Raising a lower bound with cutting planes, one fixed square at a time: one Be–Be σ bond and two empty orbitals of Be₄ as a flat ring with equal angles and spacing 2.70 Å

Be₄, as a flat ring with equal angles and spacing 2.70 Å. It lies in the xy plane. We keep 2 electrons in 4 localized RHF/6-31G orbitals, and freeze the other 14. Filled in the mean field: 1 = σ(Be2–Be3). Empty: 2 = pz(Be3), 3 = py(Be2), 4 = σ*(Be2–Be3).

Let a_p and b_p remove an up and a down electron from orbital p, and E_pq = a_p†a_q + b_p†b_q. Then H = Σ h_pq E_pq + ½ Σ (pq|rs) (E_pq E_rs − δ_qr E_ps) is defined by these rounded integrals, with h_pq = h_qp and (pq|rs) = (qp|rs) = (rs|pq). Any others are set to zero. That can drop small repulsion integrals, apart from their mean field, which we add to h. With that and the rounding, this H is only a model of the active space. Energies are in millihartree.
h11 = −640, h22 = −391, h33 = −378, h44 = −379, h13 = −18, h34 = 53
(11|11) = 352, (11|22) = 275, (11|33) = 274, (11|44) = 346, (22|22) = 374, (22|33) = 169, (22|44) = 283, (33|33) = 392, (33|44) = 284, (44|44) = 359
(12|12) = 29, (13|13) = 28, (14|14) = 87, (24|24) = 23, (34|34) = 21
(11|13) = 18, (11|34) = 6, (22|13) = 18, (22|14) = −70, (22|34) = 6, (33|13) = −7, (33|14) = 72, (33|34) = 3, (44|13) = 12, (44|34) = 5
(12|24) = −24, (13|14) = −7, (13|34) = 21, (14|34) = −2

E₀ is the lowest energy of this finite-basis H for N↑ = 1 up and N↓ = 1 down electrons. Write u_p = a_p†a_p and d_p = b_p†b_p for the occupations. ⟨H⟩ is linear in the moments, the expectation values of normal-ordered products, which make up the reduced density matrices (RDMs). As H is real, we can take the state to be real, so that a product and its adjoint have the same moment. We also average every state over exchanging up and down, so that ⟨d1⟩ = ⟨u1⟩ and so on. Minimizing ⟨H⟩ over all values of the moments that meet a chosen set of necessary conditions is a semidefinite program, and gives a lower bound (the variational 2-RDM method, or bootstrap).

The N-representability conditions that we impose are:
- Sum rules: ⟨(N↑ − 1)X⟩ = ⟨(N↓ − 1)X⟩ = 0, where X is 1, a_p†a_q or b_p†b_q.
- Box bounds: a product of occupations has a moment between 0 and 1, and any other moment is within ±0.5.
- ⟨A†A⟩ ≥ 0 for each single operator A that is a product of one or two creators or annihilators.
- The square O†O has ⟨O†O⟩ ≥ 0 for every real combination O of the operators in a chosen basis, so that their moment matrix ⟨A†B⟩ is positive semidefinite. It has a block for each way of changing N↑ and N↓, up to exchanging them: a†a (with b†b and 1), a†b, aa, ba, a†a†, a†b†, a and a†. Complete blocks give the P (pair), Q (hole pair) and G (particle–hole) conditions. With only two electrons, P alone would already be exact.

This H is small enough to diagonalize, so we do that first. To make a trial state, we take the main kets of the exact lowest state, and optimize and round their amplitudes. This trial state, which we don't normalize, gives an upper bound. In its kets, pq creates the singlet pair a_p†b_q† + a_q†b_p†, and pp creates a_p†b_p†.
ψ = 100|11⟩ − 16|44⟩ − 5|22⟩ − 5|33⟩ + 4|34⟩ − 3|13⟩
Its energy is U ≈ −945.735, and its correlation energy, counted from its first ket, is 17.7. The orbitals hold 1.93, 0.00, 0.01 and 0.05 electrons, each rounded separately. By the gap we mean U minus the lower bound, and by a gain or loss a rise or fall of the lower bound. We also solve with complete blocks beforehand, and use that bound and E₀ to judge our progress and decide when to stop.

We start with the operators that come nearest to annihilating ψ, those whose ⟨A†A⟩ in ψ is under 0.3 times its average over all states with this number and spin:
Block a†a: all but the constant, u1, a2†a1, a3†a1, a4†a1, d1, b2†b1, b3†b1 and b4†b1
Block a†b: all but a2†b1, a3†b1 and a4†b1
Block ba: all but b1a1 and b4a4
Block a†a†: a1†a2†, a1†a3†, a1†a4†
Block a†b†: a1†b1†, a1†b2†, a1†b3†, a1†b4†, a2†b1†, a3†b1†, a4†b1†
Block a: all but a1
Block a†: a1†
The bound is then −1086.0.

Instead of enlarging the basis, we now add cutting planes: single conditions ⟨O†O⟩ ≥ 0, in which O has up to 5 terms with fixed coefficients. The most violated cut on a few operators is the lowest eigenvector of their moment matrix at the minimizer. We also try 1 − θ times that matrix plus θ times the trial state's, which favours an O that nearly annihilates ψ. The eigenvectors are scaled and rounded to integers.

If the square averages to −v at the minimizer and to s in ψ, then moving the minimizer a fraction v/(v + s) of the way to ψ satisfies the cut. So its gain has the ceiling gap × v/(v + s). At each step we search all the operators, in the basis or not, for small sets that give a violated cut, and shortlist up to ten by cheap estimates that use ψ. We make their cuts for θ = 0, 0.5, 0.8 and 0.95, and discard any that the minimizer satisfies. We try the rest by solving again, and keep the best. Those that we show or work through are picked afterwards: the winner, and a random sample that favours cuts from the same set. Choices are made before rounding, and ties or very near ties are broken arbitrarily. Gains, losses and computed bounds follow from the rounded gaps, so a very small gain or loss shows as zero. Moments, matrix entries, weights and other diagnostics are each rounded from unrounded values, so they can disagree in the last digits, or show as zero when small. Numbers are computed in floating point unless they are called proved. Proved bounds are rounded outwards, and the windows between them come from the printed numbers, as do percentages. By the minimizer we mean the optimal moments, taken near their analytic centre if they aren't unique.

The dual solution is a certificate: it writes ⟨H⟩ as the bound plus nonnegative terms, such as weighted squares. A term's slack is its value in ψ, so the slacks add up to the gap and show where the bound, or ψ, falls short. In a tight certificate, an operator's square can therefore have a large weight only if the operator nearly annihilates ψ. A certificate's split into squares isn't unique, so squares that we quote in different places can come from different splits.

Step 1. The gap is 140.3. We try 33 cuts, and show 9.
Slack in each block or other part of the certificate, leaving out any that rounds to zero: box bounds 127, single operators 4, a†a 6, a†b 1, ba 1, a†b† 1.
Terms with most slack, taking at most one from each block: 174(0.5 + ⟨a1†b1†b4a4⟩) has 60; 58(0.5 + ⟨a1†b1†b2a2⟩) has 26; 56(0.5 + ⟨a1†b1†b3a3⟩) has 25.
The minimizer has ⟨a1†b1†b4a4⟩ = −0.5 (−0.15 in ψ; coefficient 174 in ⟨H⟩, counting every term with this moment). For A = b1†b4 and B = a4†a1,
⟨A†A⟩ = ⟨u4⟩ − ⟨u1u4⟩ = 0
⟨A†B⟩ = ⟨a1†b1†b4a4⟩ = −0.5, ⟨B†B⟩ = ⟨u1⟩ − ⟨u1u4⟩ = 1
In ψ, these entries are 0.026; −0.154, 0.966.
θ | O | ⟨O†O⟩ | in ψ | ceiling | gain
0 | 2A + B | −1.0 | 0.45 | 97 | 43.5
0.5 | 3A + B | −2.0 | 0.28 | 123 | 58.0
0.8 | 4A + B | −3.0 | 0.15 | 134 | 56.3
0.95 | 5A + B | −4.0 | 0.08 | 138 | 46.7
0.5 | 3 a1†a4 + b4†b1 | −2.0 | 0.28 | 123 | 58.0
0 | 2 a1†b3 − 2 a1†b4 − a3†b1 + a4†b1 | −6.0 | 1.0 | 120 | 21.0
0.8 | 4 b4a4 + 3 b2a2 + 3 b3a3 − 3 b4a3 + 2 b1a1 | −22 | 0.9 | 135 | 74.7
0.95 | 4 b4a4 + 3 b2a2 + 3 b3a3 + b1a1 | −9.0 | <0.01 | 140 | 85.0
0.95 | 12 a1†b1† + 2 a4†b4† + a3†b3† − a3†b4† − a4†b3† | −53 | 1.1 | 137 | 38.4
We keep the square of 4 b4a4 + 3 b2a2 + 3 b3a3 + b1a1. To see why b4a4 and b1a1 go together, note that b4a4|44⟩ = b1a1|11⟩. These kets have amplitudes −16 and 100 in ψ, so they cancel in b4a4 + 0.16 b1a1. Its square averages to 0 in ψ, against 0.025 for b4a4 alone.

Step 2. The gap is 55.3. We try 35 cuts, and show 8.
Slack by part: box bounds 48, single operators 2, a†a 4, a†b 1.
Terms with most slack: 97(0.5 + ⟨a1†b1†b4a4⟩) has 33; 28(0.5 − ⟨a1†b1†b4a3⟩) has 13.
The minimizer has ⟨a1†b1†b4a3⟩ = 0.5 (0.04 in ψ; coefficient −28 in ⟨H⟩) and ⟨a1†b1†b4a4⟩ = −0.5 (−0.15 in ψ; coefficient 174 in ⟨H⟩). For A = a1†b3, B = a1†b4 and C = a4†b1,
⟨A†A⟩ = ⟨u3⟩ − ⟨u1d3⟩ = 0
⟨A†B⟩ = ⟨a3†a4⟩ − ⟨d1a3†a4⟩ = 0, ⟨B†B⟩ = ⟨u4⟩ − ⟨u1d4⟩ = 0
⟨A†C⟩ = −⟨a1†b1†b4a3⟩ = −0.5, ⟨B†C⟩ = −⟨a1†b1†b4a4⟩ = 0.5, ⟨C†C⟩ = ⟨u1⟩ − ⟨u1d4⟩ = 1
In ψ, these entries are 0.004; −0.008, 0.026; −0.04, 0.154, 0.97.
θ | O | ⟨O†O⟩ | in ψ | ceiling | gain
0 | 3A − 3B + 2C | −8.0 | 2.0 | 44 | 18.7
0.5 | 2A − 2B + C | −3.0 | 0.38 | 49 | 21.0
0.8 | 3B − 2A − C | −4.0 | 0.23 | 52 | 28.0
0.95 | 5B − 2A − C | −6.0 | 0.10 | 54 | 45.1
0.95 | 5 a1†b4 − a4†b1 | −4.0 | 0.08 | 54 | 38.8
0 | 3 b4a3 − 3 b4a4 − 2 b1a1 | −8.0 | 1.9 | 45 | 18.7
0 | 2 b4a4 + b1a1 | −1.0 | 0.45 | 38 | 24.2
0.8 | 7 a1†b1† + 2 a4†b4† − a3†b4† − a4†b3† | −22 | 2.0 | 51 | 22.0
We keep the square of 5 a1†b4 − 2 a1†b3 − a4†b1. Note that a1†b4|44⟩ = −a4†b1|11⟩. These kets have amplitudes −16 and 100 in ψ, so they cancel in a1†b4 − 0.16 a4†b1. Its square averages to 0.0016 in ψ, against 0.026 for a1†b4 alone.

Step 3. The gap is 10.20. We try 28 cuts, and show 9.
Terms with most slack: 11(0.5 + ⟨a1†b1†b4a4⟩) has 3.9; 6.1(0.5 + ⟨a1†b1†b4a3⟩) has 3.3.
The minimizer has ⟨a1†b1†b4a4⟩ = −0.5 (−0.15 in ψ; coefficient 174 in ⟨H⟩). For A = a1†a4 and B = b4†b1,
⟨A†A⟩ = ⟨u4⟩ − ⟨u1u4⟩ = 0.055
⟨A†B⟩ = ⟨a1†b1†b4a4⟩ = −0.5, ⟨B†B⟩ = ⟨u1⟩ − ⟨u1u4⟩ = 0.91
In ψ, these entries are 0.0263; −0.1545, 0.966.
θ | O | ⟨O†O⟩ | in ψ | ceiling | gain
0 | 2A + B | −0.87 | 0.45 | 6.7 | 3.60
0.5 | 3A + B | −1.6 | 0.28 | 8.7 | 5.82
0.8 | 4A + B | −2.2 | 0.15 | 9.5 | 6.94
0.95 | 6A + B | −3.1 | 0.06 | 10.0 | 5.45
0 | 2 b1†b4 + a4†a1 | −0.87 | 0.45 | 6.7 | 3.60
0.8 | 4 a1†b4 − a4†b1 | −2.2 | 0.15 | 9.5 | 6.94
0 | b1a1 − b3a3 + b3a4 + b4a4 | −2.1 | 0.84 | 7.3 | 2.76
0 | b1a1 − b3a3 + b4a4 | −1.1 | 0.76 | 6.0 | 1.09
0.95 | 6 b4a4 + b1a1 | −3.5 | <0.01 | 10.2 | 7.14
We keep the square of 6 b4a4 + b1a1.

Step 4. The gap is 3.06. We try 35 cuts, and show 7.
The minimizer has ⟨a1†b1†b2a2⟩ = −0.5 (−0.05 in ψ; coefficient 58 in ⟨H⟩) and ⟨a1†b1†b4a3⟩ = 0.42 (0.04 in ψ; coefficient −28 in ⟨H⟩). For A = b1a1, B = b2a2 and C = b4a3,
⟨A†A⟩ = ⟨u1d1⟩ = 0.74
⟨A†B⟩ = ⟨a1†b1†b2a2⟩ = −0.5, ⟨B†B⟩ = ⟨u2d2⟩ = 0.0115
⟨A†C⟩ = ⟨a1†b1†b4a3⟩ = 0.418, ⟨B†C⟩ = ⟨a2†b2†b4a3⟩ = −0.0148, ⟨C†C⟩ = ⟨u3d4⟩ = 0.0195
In ψ, these entries are 0.966; −0.048, 0.002; 0.039, −0.002, 0.002.
θ | O | ⟨O†O⟩ | in ψ | ceiling | gain
0 | A + B − C | −1.0 | 0.80 | 1.70 | 0.99
0.5 | 2B − 2C + A | −2.7 | 0.65 | 2.47 | 1.32
0.8 | 4B − 3C + A | −5.1 | 0.45 | 2.81 | 1.25
0.95 | 8B − 5C + A | −9.0 | 0.15 | 3.0 | 1.12
0.8 | 6 a1†b2 − a2†b1 | −4.7 | 0.47 | 2.78 | 0.79
0.8 | 3 b2a2 − 2 b4a3 − 2 b3a4 + b1a1 | −4.8 | 0.46 | 2.79 | 1.61
0.5 | 3 a1†b1† + a2†b2† + a4†b4† | −2.1 | 1.1 | 2.01 | 0.69
We keep the square of 3 b2a2 − 2 b4a3 − 2 b3a4 + b1a1. Since b3a4 takes an electron from the nearly empty py(Be2), it nearly annihilates ψ, and its square averages to only 0.0015 there.

Step 5. The gap is 1.454. We try 36 cuts, and show 7.
Terms with most slack: the square of a1†b4 − 0.4 a1†b3 − 0.2 a4†b1 with weight 155 has 0.63; the square of b2a2 − 0.67 b4a3 − 0.67 b3a4 + 0.33 b1a1 with weight 3.5 has 0.18.
The minimizer has ⟨a1†b1†b3a3⟩ = −0.5 (−0.05 in ψ; coefficient 56 in ⟨H⟩) and ⟨a1†b1†b4a3⟩ = 0.30 (0.04 in ψ; coefficient −28 in ⟨H⟩). For A = b1†b3, B = a3†a1, C = a4†a1 and D = b1†b4,
⟨A†A⟩ = ⟨u3⟩ − ⟨u1u3⟩ = 0.044
⟨A†B⟩ = ⟨a1†b1†b3a3⟩ = −0.5, ⟨B†B⟩ = ⟨u1⟩ − ⟨u1u3⟩ = 0.81
⟨A†C⟩ = ⟨a1†b1†b4a3⟩ = 0.30, ⟨B†C⟩ = −⟨u1a3†a4⟩ = 0.00, ⟨C†C⟩ = ⟨u1⟩ − ⟨u1u4⟩ = 0.81
⟨A†D⟩ = ⟨a3†a4⟩ − ⟨u1a3†a4⟩ = −0.060, ⟨B†D⟩ = ⟨a1†b1†b4a3⟩ = 0.30, ⟨C†D⟩ = ⟨a1†b1†b4a4⟩ = −0.42, ⟨D†D⟩ = ⟨u4⟩ − ⟨u1u4⟩ = 0.13
In ψ, these entries are 0.00483; −0.0483, 0.966; 0.0386, 0, 0.966; −0.0081, 0.0386, −0.1545, 0.0263.
θ | O | ⟨O†O⟩ | in ψ | ceiling | gain
0 | 2A + B − C − D | −2.5 | 1.3 | 0.96 | 0.109
0.5 | 3A − 2D + B − C | −4.4 | 0.88 | 1.21 | 0.139
0.8 | 4A − 3D + B − C | −5.8 | 0.59 | 1.32 | 0.153
0.95 | 9A − 8D − 2C + B | −13 | 0.3 | 1.42 | 0.174
0 | 2 b1†b3 + a3†a1 | −1.0 | 0.79 | 0.81 | 0.086
0.95 | 17 a1†b3 − 11 a1†b4 + 3 a4†b1 − 2 a3†b1 | −48 | 0.8 | 1.43 | 0.171
0.8 | 3 b3a3 + 2 b4a4 + b1a1 | −2.6 | 0.27 | 1.32 | 0.137
We keep the square of 9 b1†b3 − 8 b1†b4 − 2 a4†a1 + a3†a1. Note that b1†b3|33⟩ = a3†a1|11⟩. These kets have amplitudes −5 and 100 in ψ, so they cancel in b1†b3 + 0.05 a3†a1. Its square averages to 0.0024 in ψ, against 0.0048 for b1†b3 alone.

Step 6. The gap is 1.280. We try 22 cuts, and show 8.
The minimizer has ⟨a1†b1†b2a2⟩ = −0.09 (−0.05 in ψ; coefficient 58 in ⟨H⟩) and ⟨u4d4⟩ = 0.010 (0.025 in ψ). For A = b2a2, B = b4a4 and C = b1a1,
⟨A†A⟩ = ⟨u2d2⟩ = 0.0008
⟨A†B⟩ = ⟨a2†b2†b4a4⟩ = 0.0029, ⟨B†B⟩ = ⟨u4d4⟩ = 0.0096
⟨A†C⟩ = ⟨a1†b1†b2a2⟩ = −0.088, ⟨B†C⟩ = ⟨a1†b1†b4a4⟩ = −0.111, ⟨C†C⟩ = ⟨u1d1⟩ = 0.98
In ψ, these entries are 0.00241; 0.007725, 0.02472; −0.04828, −0.1545, 0.9656.
θ | O | ⟨O†O⟩ | in ψ | ceiling | gain
0 | 5A + 4B + C | −0.50 | 0.012 | 1.25 | 0.296
0.8 | 6A + 4B + C | −0.64 | 0.003 | 1.27 | 0.361
0.95 | 12A + 9B + 2C | −2.8 | <0.01 | 1.28 | 0.442
0.8 | 15 b2a2 + b1a1 | −1.5 | 0.06 | 1.23 | 0.296
0.8 | 8 b2a2 + 7 b4a4 − 5 b4a3 − 5 b3a4 + 2 b1a1 | −2.9 | 0.01 | 1.28 | 0.522
0 | 5 b2a2 + 4 b4a4 − 3 b3a4 + b1a1 | −0.76 | <0.001 | 1.28 | 0.512
0 | 14 b4a3 − b1a1 | −0.55 | 0.19 | 0.95 | 0.166
0.8 | 20 b3a4 − b1a1 | −1.1 | 0.04 | 1.24 | 0.437
We keep the square of 8 b2a2 + 7 b4a4 − 5 b4a3 − 5 b3a4 + 2 b1a1. Since b4a3 takes an electron from the nearly empty py(Be2), it nearly annihilates ψ, and its square averages to only 0.0015 there.

Step 7. The gap is 0.758. We try 21 cuts, and show 7.
Terms with most slack: the square of a4†a3 − b4†b3 − 0.65 a1†a3 + 0.65 b1†b3 + … with weight 24 has 0.12; the square of b1†b3 − 0.89 b1†b4 − 0.22 a4†a1 + 0.11 a3†a1 with weight 28 has 0.09; the square of a1†b3 − 0.83 a4†b3 − 0.43 a3†b4 + 0.34 a4†b4 + … with weight 33 has 0.06.
The minimizer has ⟨u3⟩ = 0 (0.005 in ψ). For A = a1†b3 and B = a3†b1,
⟨A†A⟩ = ⟨u3⟩ − ⟨u1d3⟩ = 0
⟨A†B⟩ = −⟨a1†b1†b3a3⟩ = 0.0416, ⟨B†B⟩ = ⟨u1⟩ − ⟨u1d3⟩ = 1
In ψ, these entries are 0.00396; 0.0483, 0.97.
θ | O | ⟨O†O⟩ | in ψ | ceiling | gain
0 | 20A − B | −0.66 | 0.62 | 0.39 | 0.220
0.5 | 18A − B | −0.50 | 0.51 | 0.38 | 0.217
0.95 | 17A − B | −0.41 | 0.47 | 0.35 | 0.211
0.95 | 40 a1†a4 − 7 a1†a3 + 7 b4†b1 − 2 b3†b1 | −2.7 | 0.19 | 0.71 | 0.235
0.8 | 11 a1†b4 − 10 a1†b3 − 2 a4†b1 + a3†b1 | −1.4 | 0.03 | 0.74 | 0.407
0.8 | 25 b3a4 − b1a1 | −0.52 | 0 | 0.76 | 0.268
0.5 | 8 b4a4 + b1a1 | −0.33 | 0.076 | 0.62 | 0.278
We keep the square of 11 a1†b4 − 10 a1†b3 − 2 a4†b1 + a3†b1. Note that a1†b3|33⟩ = −a3†b1|11⟩. These kets have amplitudes −5 and 100 in ψ, so they cancel in a1†b3 − 0.05 a3†b1. Its square averages to 0.0015 in ψ, against 0.0040 for a1†b3 alone.

Step 8. The gap is 0.351. We try 19 cuts, and show 8.
Terms with most slack: the square of a4†a3 − b4†b3 − 0.67 a1†a3 + 0.67 b1†b3 + … with weight 30 has 0.09; the square of a4†b4 − 0.62 a4†b3 − 0.55 a3†b4 + 0.37 a1†b3 + … with weight 75 has 0.035; the square of b4a4 + 0.75 b2a2 + 0.75 b3a3 + 0.25 b1a1 with weight 134 has 0.029.
The minimizer has ⟨u4⟩ = 0 (0.026 in ψ). For A = a1†a4 and B = b4†b1,
⟨A†A⟩ = ⟨u4⟩ − ⟨u1u4⟩ = 0
⟨A†B⟩ = ⟨a1†b1†b4a4⟩ = −0.0833, ⟨B†B⟩ = ⟨u1⟩ − ⟨u1u4⟩ = 1
In ψ, these entries are 0.02626; −0.1545, 0.9665.
θ | O | ⟨O†O⟩ | in ψ | ceiling | gain
0 | 10A + B | −0.67 | 0.50 | 0.201 | 0.039
0.5 | 8A + B | −0.33 | 0.18 | 0.227 | 0.044
0.8 | 7A + B | −0.17 | 0.090 | 0.230 | 0.043
0.95 | 13A + 2B | −0.33 | 0.27 | 0.193 | 0.035
0 | 10 b1†b4 + a4†a1 | −0.67 | 0.50 | 0.201 | 0.039
0.5 | 8 a1†b4 − a4†b1 | −0.33 | 0.18 | 0.227 | 0.044
0.5 | 21 b2a2 + b1a1 | −0.42 | 0.002 | 0.35 | 0.070
0.95 | 13 b4a4 + 2 b1a1 | −0.33 | 0.006 | 0.34 | 0.069
We keep the square of 21 b2a2 + b1a1. Note that b2a2|22⟩ = b1a1|11⟩. These kets have amplitudes −5 and 100 in ψ, so they cancel in b2a2 + 0.05 b1a1. Its square averages to 0 in ψ, against 0.0024 for b2a2 alone.

Step 9. The gap is 0.281. We try 14 cuts, and show 3.
The minimizer has ⟨u2a1†a4⟩ = 0.0010 (0.0000 in ψ; coefficient −184 in ⟨H⟩). For A = a2a1 and B = a4a2,
⟨A†A⟩ = ⟨u1u2⟩ = 0
⟨A†B⟩ = −⟨u2a1†a4⟩ = −0.00097, ⟨B†B⟩ = ⟨u2u4⟩ = 0
In ψ, these entries are 0; 0, 0.
θ | O | ⟨O†O⟩ | in ψ | ceiling | gain
0 | A + B | −0.0019 | 0 | 0.281 | 0.042
0 | 22 a1†b3 + 6 a1†b4 − a3†b1 | −0.13 | 0.025 | 0.236 | 0.011
0.5 | a3a1 − a4a3 | −0.0019 | 0 | 0.281 | 0.042
We keep the square of a2a1 + a4a2.

Step 10. The gap is 0.239. We try 19 cuts, and show 7.
The minimizer has ⟨u3d3⟩ = 0 (0.0024 in ψ). For A = b3a3 and B = b1a1,
⟨A†A⟩ = ⟨u3d3⟩ = 0
⟨A†B⟩ = ⟨a1†b1†b3a3⟩ = −0.03175, ⟨B†B⟩ = ⟨u1d1⟩ = 1
In ψ, these entries are 0.002414; −0.04828, 0.9656.
θ | O | ⟨O†O⟩ | in ψ | ceiling | gain
0 | 26A + B | −0.65 | 0.087 | 0.211 | 0.091
0.5 | 22A + B | −0.40 | 0.010 | 0.233 | 0.113
0.8 | 21A + B | −0.33 | 0.002 | 0.238 | 0.121
0.95 | 20A + B | −0.27 | 0 | 0.239 | 0.130
0.5 | 8 a1†a4 + b4†b1 | −0.33 | 0.18 | 0.155 | 0.060
0.8 | 22 b2a2 + b1a1 | −0.048 | 0.010 | 0.198 | 0.012
0.8 | 7 b4a4 + b1a1 | −0.17 | 0.014 | 0.221 | 0.090
We keep the square of 20 b3a3 + b1a1.

With 10 cuts, the bound is −945.844 and the gap is 0.109. We stop here, because the gap meets our target of 0.136. We did try 14 more cuts, which would have gained up to 0.023, but we leave them out. These are the cuts' weights in the final certificate, and what each is now worth:
step | gain when added | weight now | loss if removed now
1 | 85.0 | 2.8 | 0.385
2 | 45.1 | 0 | 0.000
3 | 7.14 | 11 | 9.33
4 | 1.61 | 0 | 0.000
5 | 0.174 | 0 | 0.000
6 | 0.522 | 0.21 | 0.008
7 | 0.407 | 0.32 | 0.096
8 | 0.070 | 0.83 | 0.242
9 | 0.042 | 177 | 0.133
10 | 0.130 | 0.83 | 0.130
Putting the cuts' terms into the basis instead (8 more operators), so that the solver can choose the coefficients, leaves a gap of 0.066.

Completing every block, which gives all of P, Q and G, would leave a gap of 0.066. Adding the T1 and T2 conditions as well, ⟨O†O + OO†⟩ ≥ 0 for every cubic O, would leave 0.066.

The sum-of-squares certificate for the conditions that we chose, rounded to rational numbers and verified in exact arithmetic, proves E₀ ≥ −945.844.

With the trial state, we have proved −945.844 ≤ E₀ ≤ −945.735, a window of 0.109, or 0.62% of ψ's correlation energy. Our earlier diagonalization gave E₀ ≈ −945.801, so the lower bound is off by 0.043 and the upper by 0.066.